Temple's inequality for a sextic potential in three dimensions

(a) A particle in three dimensions has H = −∇² + V with V = 2r⁶ + r⁴/4 − r²/2 (ħ²/2m = 1). E₀ is its lowest energy. Enclose E₀ from the mean and variance of H in simple states, with a proved bound on the next level.
(b) As in (a), with V = 2r⁶ + r⁴/2 − r²/2.
(c) As in (a), with V = 2r⁶ + r⁴ − r²/2.

Bounds are rounded outwards (lower ones down, upper ones up). Gaps and percentages come from the rounded numbers as printed.

(a) The ground state has no node, so work among radial states. Here ∇²ψ = ψ″ + 2ψ′/r, with weight r².

Let E₁ be the next level in this sector. The harmonic potential V₀ = 9r² has levels eₙ = 3(4n + 3). Since
  V − V₀ + 23/3 = 2r⁶ + r⁴/4 − 19r²/2 + 23/3 = (r² − 5/4)²(2r² + 17/4) + (r² − 1)² + 5/192 ≥ 0
min–max gives E₁ ≥ 21 − 23/3 = 40/3.

If E₁ ≥ ρ, then (H − E₀)(H − ρ) ≥ 0, so a state of mean energy η < ρ and variance σ² gives Temple's bounds η − σ²/(ρ − η) ≤ E₀ ≤ η. Take ρ = 40/3.

For ψ = φ = e^(−3r²/2), (H − 9)ψ = (2r⁶ + r⁴/4 − 19r²/2)φ. Averaging over the normalized φ², ⟨rⁿ⁺²⟩/⟨rⁿ⟩ = (n + 3)/6, so ⟨r²⟩ = 1/2, ⟨r⁴⟩ = 5/12, ⟨r⁶⟩ = 35/72, ⟨r⁸⟩ = 35/48, ⟨r¹⁰⟩ = 385/288 and ⟨r¹²⟩ = 5005/1728. Then
  (ψ, (H − 9)ψ) = ⟨2r⁶ + r⁴/4 − 19r²/2⟩ = 35/36 + 5/48 − 19/4 = −529/144
  ‖(H − 9)ψ‖² = ⟨4r¹² + r¹⁰ − 607r⁸/16 − 19r⁶/4 + 361r⁴/4⟩ = 5005/432 + 385/288 − 21245/768 − 665/288 + 1805/48 = 142075/6912
so η = 9 − 529/144 = 767/144 and σ² = 142075/6912 − (529/144)² = 9149/1296. Thus E₀ ≥ 767/144 − (9149/1296)/(40/3 − 767/144) > 4.44.

So 4.44 ≤ E₀ ≤ 5.33, a gap of 18% of the zero-point energy (5.07). Numerically (uncertified) E₀ ≈ 4.995. On the same scale the lower bound misses it by 11%, and the upper by 6.6%. By Eckart's inequality this state has a squared overlap of at least (ρ − η)/(ρ − E₀) ≥ (1153/144)/(40/3 − 4.44) ≥ 0.9 with the true one.

(b) The harmonic potential V₀ = 9r² has levels eₙ = 3(4n + 3). Since
  V − V₀ + 29/4 = 2r⁶ + r⁴/2 − 19r²/2 + 29/4 = (r² − 5/4)²(2r² + 7/16) + (81/16)(r² − 41/36)² ≥ 0
min–max gives E₁ ≥ 21 − 29/4 = 55/4.

Take ρ = 55/4.

For ψ = φ = e^(−3r²/2), (H − 9)ψ = (2r⁶ + r⁴/2 − 19r²/2)φ. Averaging over the normalized φ², ⟨rⁿ⁺²⟩/⟨rⁿ⟩ = (n + 3)/6, so ⟨r²⟩ = 1/2, ⟨r⁴⟩ = 5/12, ⟨r⁶⟩ = 35/72, ⟨r⁸⟩ = 35/48, ⟨r¹⁰⟩ = 385/288 and ⟨r¹²⟩ = 5005/1728. Then
  (ψ, (H − 9)ψ) = ⟨2r⁶ + r⁴/2 − 19r²/2⟩ = 35/36 + 5/24 − 19/4 = −257/72
  ‖(H − 9)ψ‖² = ⟨4r¹² + 2r¹⁰ − 151r⁸/4 − 19r⁶/2 + 361r⁴/4⟩ = 5005/432 + 385/144 − 5285/192 − 665/144 + 1805/48 = 34075/1728
so η = 9 − 257/72 = 391/72 and σ² = 34075/1728 − (257/72)² = 2261/324. Thus E₀ ≥ 391/72 − (2261/324)/(55/4 − 391/72) = 66011/14376 > 4.59.

So 4.59 ≤ E₀ ≤ 5.44, a gap of 16% of the zero-point energy (5.20). Numerically (uncertified) E₀ ≈ 5.131. On the same scale the lower bound misses it by 10%, and the upper by 5.9%. By Eckart's inequality this state has a squared overlap of at least (ρ − η)/(ρ − E₀) ≥ (599/72)/(55/4 − 4.59) ≥ 0.908 with the true one.

(c) The harmonic potential V₀ = 9r² has levels eₙ = 3(4n + 3). Since
  V − V₀ + 53/8 = 2r⁶ + r⁴ − 19r²/2 + 53/8 = 2r²(r² − 1)² + 5(r² − 23/20)² + 1/80 ≥ 0
min–max gives E₁ ≥ 21 − 53/8 = 115/8.

Take ρ = 115/8.

For ψ = φ = e^(−3r²/2), (H − 9)ψ = (2r⁶ + r⁴ − 19r²/2)φ. Averaging over the normalized φ², ⟨rⁿ⁺²⟩/⟨rⁿ⟩ = (n + 3)/6, so ⟨r²⟩ = 1/2, ⟨r⁴⟩ = 5/12, ⟨r⁶⟩ = 35/72, ⟨r⁸⟩ = 35/48, ⟨r¹⁰⟩ = 385/288 and ⟨r¹²⟩ = 5005/1728. Then
  (ψ, (H − 9)ψ) = ⟨2r⁶ + r⁴ − 19r²/2⟩ = 35/36 + 5/12 − 19/4 = −121/36
  ‖(H − 9)ψ‖² = ⟨4r¹² + 4r¹⁰ − 37r⁸ − 19r⁶ + 361r⁴/4⟩ = 5005/432 + 385/72 − 1295/48 − 665/72 + 1805/48 = 7915/432
so η = 9 − 121/36 = 203/36 and σ² = 7915/432 − (121/36)² = 569/81. Thus E₀ ≥ 203/36 − (569/81)/(115/8 − 203/36) = 36493/7548 > 4.83.

So 4.83 ≤ E₀ ≤ 5.64, a gap of 15% of the zero-point energy (5.44). Numerically (uncertified) E₀ ≈ 5.389. On the same scale the lower bound misses it by 10%, and the upper by 4.6%. By Eckart's inequality this state has a squared overlap of at least (ρ − η)/(ρ − E₀) ≥ (629/72)/(115/8 − 4.83) ≥ 0.915 with the true one.